Zero-point isotope shift between ⁷⁵As¹H and ⁷⁵As³H

The ³Σ⁻ state of ⁷⁵As¹H, not rotating and with electron spin ignored, is modelled in cm⁻¹ on the whole line by

H = −38.14 d²/dx² + V, V = 30300y² − 1400y³ + 1200y⁴ − 500y⁵, y = 1 − e⁻ˣ < 1.

Here x = 1.5(r − 1.535) for a bond length r in Å, and the reduced mass 0.9944 u gives the kinetic coefficient K = 38.14. V was fitted to CCSD(T)/def2-TZVPP energies from 1.22 to 2.18 Å (rms error 4 cm⁻¹ about its unrounded minimum) and made to keep a single well outside that range; the rounded numbers define H.

For ⁷⁵As³H (reduced mass 2.899 u) V is the same and K = 13.08. With E(K) the lowest eigenvalue, bound Δ = E(38.14) − E(13.08), and the rms spread of r in ⁷⁵As¹H. All claims are about this model, not about experiment.

Bounds, including derived ones and any figure marked "at least", are rounded outwards (lower ones down, upper ones up). Percentages of Δ come from the printed bounds, and ⟨V⟩ is the printed upper bound less the kinetic energy.

Sturm's theorem gives V ≥ 29600y², a Morse curve, so at each K used below

E(K) ≥ √(29600K) − K/4.

This is 1052.9 for ⁷⁵As¹H and 618.9 for ⁷⁵As³H. The state exp(−px − be⁻ˣ) has kinetic energy Kp/2. For ⁷⁵As¹H, p = 27.76 and b = 28.3 give 529.3832 and ⟨V⟩ ≈ 536.7316, so E ≤ 1066.1148, with energy variance 96.73. For ⁷⁵As³H, p = 47.66 and b = 48.2 give 311.6964 and ⟨V⟩ ≈ 314.7971, so E ≤ 626.4935, with energy variance 16.98. From V ≥ 29600y², the next levels are at least 3101 and 1837. Temple's inequality subtracts 96.73/2034.9 and 16.98/1210.5, leaving the lower bounds 1066.0671 and 626.4793.

Subtracting gives 426 ≤ Δ ≤ 448 with the Morse bound. But H is linear in K, so E(K) is concave, and the slope Δ/25.06 lies between those of chords reaching a distance h further out on either side, to fictitious masses. Errors in E are then multiplied by 25.06/h, while curvature costs more as h grows. With h = 7, the Morse formula gives E(45.14) ≥ 1144.6 and E(6.08) ≥ 422.7, so

(1144.6 − 1066.1148)/7 ≤ Δ/25.06 ≤ (626.4935 − 422.7)/7, or 280 ≤ Δ ≤ 730.

The table repeats this with three grades of bound on E, each also calculated at the fictitious masses. The last multiplies the trial state by a sextic in y (4 ms per mass), which gives [1066.100136, 1066.100138] and [626.489141, 626.489142] for the two real ones.

Δ from | Morse | Temple | Temple, 7 functions
subtraction | [426, 448] | [439.573, 439.636] | [439.610994, 439.610997]
h = 7 | [280, 730] | [332, 712] | [332, 712]
h = 2 | [172, 710] | [342, 623] | [342, 623]
h = 0.5 | [−322, 978] | [343, 604] | [346, 604]
h = 0.1 | [−2961, 2480] | [334, 602] | [347, 599]
h = 0.03 | [−10705, 6928] | [301, 610] | [347, 598]

With the Morse bound, subtraction (5.0% of Δ) beats the best chords (102%, at h = 7). With Temple's, subtraction (0.014% of Δ) beats the best chords (59%, at h = 0.5). With 7 functions, subtraction (6.8×10⁻⁷% of Δ) beats the best chords (57%, at h = 0.03). The table's best ends give 439.610994 ≤ Δ ≤ 439.610997 cm⁻¹. The harmonic rule √30300·(√38.14 − √13.08) = 445.465 is too high by at least 5.8; less the Morse term 25.06/4 it is 439.200, too low by at least 0.41.

The slope dE/dK is ⟨−d²/dx²⟩. Chords to K = 38.14 ± 0.04, with 11 functions, put it between 13.8555 and 13.863, so Heisenberg's inequality gives Var x ≥ 1/(4·13.863). In the other direction, the sum rule Σₙ(Eₙ − E₀)|x₀ₙ|² = 38.14 gives Var x ≤ 38.14/(E₁ − E₀). From V ≥ 29600y², E₂ ≥ 5074, and Lehmann's method with 10 functions proves E₁ − E₀ ≥ 2072.51. Dividing by the scale 1.5 Å⁻¹, the rms spread of r in ⁷⁵As¹H lies in [8.952, 9.044] pm. A grid solution has 8.998 pm, with 2.0% of the sum rule beyond n = 1 (both uncertified). The harmonic value 8.8793 pm is too low by at least 0.072 pm.

Gaps and ratios use the printed bounds unless stated. Intermediate decimals and uncertified values are each rounded from full precision.